Smearing bounds for an electron gas in four bands

Point charges Z fill space on a rigid background of charge density −3/(4πr_s³), with Coulomb forces, in Hartree units. We bound the ground-state energy per particle, ε, at r_s = 0.4, 3, 10 and 50.

Species | Fixed share | Z | Principal masses | Statistics
A | 0.1 | 1 | 1 | Fermi, four flavours
B | 0.1 | 1 | 3, 3, 6 | Fermi, twelve flavours
C | 0.3 | 1 | 4 | Fermi, two flavours
D | 0.5 | 1 | 5 | Fermi, eight flavours

Bounds are rounded outwards (lower ones down, upper ones up), and each species' trial energy is rounded up. Gaps come from the printed numbers.

Following Lieb and Narnhofer, smear each charge over a radius R, with a share Q(y) of it within yR. By Newton's theorem that lowers the repulsion, and with the self-energies Z²α/R added the electrostatic energy is positive. Here α = (1 + ∫₀¹Q²/y² dy)/2. The background costs ZβR²/(2r_s³) more, with β = ∫₀¹y² dQ. The best R = r_s∛(Zα/β) bounds the potential energy by −cZ^(5/3)/r_s, where c = (3/2)∛(α²β).

(a) The density ∝ (1 + 5y²)(1 − y²)²/y has Q = (4/3)y² + 2y⁴ − 4y⁶ + (5/3)y⁸, so Q²/y² = (16/9)y² + (16/3)y⁴ − (20/3)y⁶ − (104/9)y⁸ + (68/3)y¹⁰ − (40/3)y¹² + (25/9)y¹⁴. Then 2α = 1 + 16/27 + 16/15 − 20/21 − 104/81 + 68/33 − 40/39 + 5/27 = 666112/405405, and β = 2/3 + 4/3 − 3 + 4/3 = 1/3. So ∛(α/β) = 1.351 and c ≤ 0.9123.

(b) The density ∝ (1 + 2y)(1 − y)²/y has Q = (10/3)y² − 5y⁴ + (8/3)y⁵, so Q²/y² = (100/9)y² − (100/3)y⁴ + (160/9)y⁵ + 25y⁶ − (80/3)y⁷ + (64/9)y⁸. Then 2α = 1 + 100/27 − 20/3 + 80/27 + 25/7 − 10/3 + 64/81 = 1150/567, and β = 5/3 − 10/3 + 40/21 = 5/21. So ∛(α/β) = 1.621 and c ≤ 0.9385.

(c) The density ∝ (1 + y²)(1 − y²)/y has Q = (3/2)y² − (1/2)y⁶, so Q²/y² = (9/4)y² − (3/2)y⁶ + (1/4)y¹⁰. Then 2α = 1 + 3/4 − 3/14 + 1/44 = 120/77, and β = 3/4 − 3/8 = 3/8. So ∛(α/β) = 1.276 and c ≤ 0.9160.

The uniform ball has α = β = 3/5 and c = 9/10, the best of these. Ideal Fermi seas, with the masses' geometric mean, bound the kinetic energy by (0.1 × 0.14996 + 0.1 × 0.019074 + 0.3 × 0.12379 + 0.5 × 0.055248)/r_s² = 0.081664/r_s². From above, fermions take the best of a Fermi sea, a polarized one and a polarized determinant of Gaussians on a bcc lattice. The species are either mixed but independent, or apart in neutral domains, and the table has each one's energy per particle.

r_s | 0.4 | 3 | 10 | 50
ε ≥, (a) | −1.771 | −0.2951 | −0.09042 | −0.01822
ε ≥, (b) | −1.836 | −0.3038 | −0.09304 | −0.01874
ε ≥, (c) | −1.780 | −0.2963 | −0.09079 | −0.01829
ε ≥, uniform balls | −1.740 | −0.2910 | −0.08919 | −0.01797
A mixed | 0.516 (sea) | −0.0473 (polarized) | −0.02663 (crystal) | −0.00697 (crystal)
B mixed | −0.170 (sea) | −0.0906 (crystal) | −0.03365 (crystal) | −0.00760 (crystal)
C mixed | 0.007 (sea) | −0.1211 (crystal) | −0.04697 (crystal) | −0.01082 (crystal)
D mixed | −0.227 (sea) | −0.1458 (crystal) | −0.05610 (crystal) | −0.01287 (crystal)
ε ≤, mixed | −0.076 | −0.1230 | −0.04816 | −0.01113
A apart | 3.442 (sea) | −0.0438 (sea) | −0.04255 (crystal) | −0.01366 (crystal)
B apart | −0.070 (sea) | −0.1477 (crystal) | −0.06455 (crystal) | −0.01568 (crystal)
C apart | 0.582 (sea) | −0.1552 (crystal) | −0.06586 (crystal) | −0.01579 (crystal)
D apart | −0.173 (sea) | −0.1702 (crystal) | −0.06832 (crystal) | −0.01602 (crystal)
ε ≤, apart | 0.426 | −0.1508 | −0.06462 | −0.01568
best gap/(0.9/r_s) | 74% | 47% | 27% | 13%